Delsarte–Yudin bounds for 72 particles on the sphere S⁵ with the Riesz repulsion 1/√r

N = 72 classical particles lie on the unit sphere in ℝ⁶, and r is the chord between two. The energy E sums 1/√r over all 2556 pairs, and E₀ is its minimum.

Bounds are rounded outwards (lower ones down, upper ones up). Gaps come from the printed bounds.

With t = x·y = 1 − r²/2, a pair has f(t) = 1/(2 − 2t)^(1/4). The zonal polynomials of S⁵ are P₁ = t, P₂ = (6t² − 1)/5, P₃ = (8t³ − 3t)/5, P₄ = (80t⁴ − 48t² + 3)/35, P₅ = (24t⁵ − 20t³ + 3t)/7, P₆ = (112t⁶ − 120t⁴ + 30t² − 1)/21, … By the addition theorem, each structure factor S_k = 1 + (1/36) Σ_pairs P_k(t) is a sum of squares. For h = Σ c_k P_k,
E = 2592 c₀ − 36 h(1) + Σ_pairs (f − h) + 36 Σ_(k≥1) c_k S_k,
so E₀ ≥ 2592 c₀ − 36 h(1) if h ≤ f and c₁, c₂, … ≥ 0.

Where should h touch f? The uniform moments are ⟨t^j⟩ = 0, 1/6, 0, 1/16, 0, 1/32, … If S₁ to S_m vanished, a particle's 71 partners would have Σ t^j = 72⟨t^j⟩ − 1 = −1, 11, −1, 7/2, −1, 5/4, … up to j = m. Rule m, the Gauss or Radau quadrature for these sums, puts w partners at each root t of a polynomial. As f's derivatives are nonnegative, its Hermite interpolant there is an h ≤ f. Each has c_k ≥ 0, and proves E₀ ≥ 36 Σ w f. The last column is the rule's own 1 + Σ w P_(m+1)(t), which no real configuration can make negative. All entries are calculated from the unrounded t and w.
m | polynomial | t (w) | f(t) | lower bound | S_(m+1)
1 | 71t + 1 | −0.014 (71) | 0.8380 | 2141.8 | −13
2 | (t + 1)(7t − 1) | −1 (9.75), 1/7 (61.25) | 0.7071, 0.8739 | 2175.2 | −14
3 | 13t² + t − 2 | −0.433 (33.3), 0.356 (37.7) | 0.7686, 0.9386 | 2195.21 | −4.0
4 | (t + 1)(8t² − t − 1) | −1 (2.25), −0.297 (38.62), 0.422 (30.13) | 0.7071, 0.7880, 0.9642 | 2198.77 | −3.2
5 | 24t³ + 8t² − 7t − 1 | −0.674 (11.17), −0.131 (36), 0.472 (23.83) | 0.7392, 0.8154, 0.9864 | 2200.273 | 0.33
At m = 6 the rule needs w = −0.43 at t = −1. Rule 5 has S₇ = 3.6, S₈ = 1.8, S₉ = −1.0, S₁₀ = 0.76, S₁₁ = 1.6.

For an explicit h of degree 5, round the nodes to −0.7, −0.7, −0.1, −0.1, 0.5, 0.5 (doubled where h is tangent). Calculated unrounded and shown to 6 decimals, f's divided differences are
order 0: 0.736428, 0.736428, 0.821097, 0.821097, 1, 1
order 1: 0.108298, 0.141115, 0.186613, 0.298172, 0.5
order 2: 0.054694, 0.07583, 0.185932, 0.33638
order 3: 0.035227, 0.091751, 0.250746
order 4: 0.047103, 0.132496
order 5: 0.071161
h = 0.736428 + 0.108298(t + 0.7) + 0.054694(t + 0.7)² + 0.035227(t + 0.7)²(t + 0.1) + 0.047103(t + 0.7)²(t + 0.1)² + 0.071161(t + 0.7)²(t + 0.1)²(t − 0.5)
= 0.840819 + 0.208702t + 0.124493t² + 0.109169t³ + 0.12538t⁴ + 0.071161t⁵
= 0.869404 + 0.262983 P₁ + 0.166434 P₂ + 0.105294 P₃ + 0.054854 P₄ + 0.020755 P₅.
Here f − h = (t + 0.7)²(t + 0.1)²(t − 0.5)² f⁽⁶⁾(ξ)/720 ≥ 0, h(1) = 1.47972 and E₀ ≥ 2200.22.

Rule 5 violates S₉ ≥ 0. Linear programs go further, with h ≤ f proved in interval arithmetic.
degree | k > 5 held at S_k ≈ 0 | nearest shells t (w) with w ≥ 0.01, uncertified | lower bound | next S_k ≤ −0.002 (k ≤ 20) | seconds
9 | 9 | −0.44 (10.47), −0.081 (31.12), 0.479 (22.85) | 2200.372 | – | 0.06

The best of 1000 numerical descents has, numerically, 36 kinds of site, with t from −0.896 to 0.614. Its verified energy gives 2200.372 ≤ E₀ ≤ 2200.668. Random positions average 2228.97, so the correlation energy (the amount that the upper bound saves) is 28.30. Relative to the correlation energy, the gap is 208% at degree 1, 90% at 2, 19% at 3, 6.7% at 4, 1.4% at 5 and 1.0% at 9.

Of the remaining gap of 0.296, Σ (f − h) supplies 65.4% (all shares are uncertified, and from unrounded values). Here the trial's pairs are assigned to the relaxed optimum's nearest shell in t:
r | partners, relaxed | partners, trial | share of gap
1.021 | 22.9 | 23.36 | 47.5%
1.470 | 31.1 | 29.28 | 11.2%
1.697 | 10.5 | 10.86 | 1.4%
1.862 | 6.56 | 7.5 | 5.3%
The S_k supply 34.6%. Forbidding P_k at degree 9 adds the last column to the relative gap. A 0 means zero within the solvers' tolerance.
k | c_k | relaxed S_k | trial S_k | share of gap | loss
1 | 0.262 | 0 | 7.2×10⁻⁹ | under 0.1% | 947%
2 | 0.164 | 0 | 9.0×10⁻⁵ | 0.2% | 181%
3 | 0.102 | 0 | 0.0016 | 2.0% | 73%
4 | 0.0511 | 0 | 0.013 | 7.9% | 17%
5 | 0.0186 | 0 | 0.038 | 8.7% | 4.7%
6 | 0 | 0.69 | 1.1 | 0% | 0
7 | 0 | 2.9 | 2.5 | 0% | 0
8 | 0 | 1.7 | 1.2 | 0% | 0
9 | 0.00308 | 0 | 0.42 | 15.8% | 0.35%

No slack term can exceed the gap, so a ground state has every r ≥ 0.35 (by interval bounds on the last f − h; the trial's least is 0.879) and S₁ ≤ 0.296/(36c₁) ≤ 0.032, or |Σx| ≤ 1.6.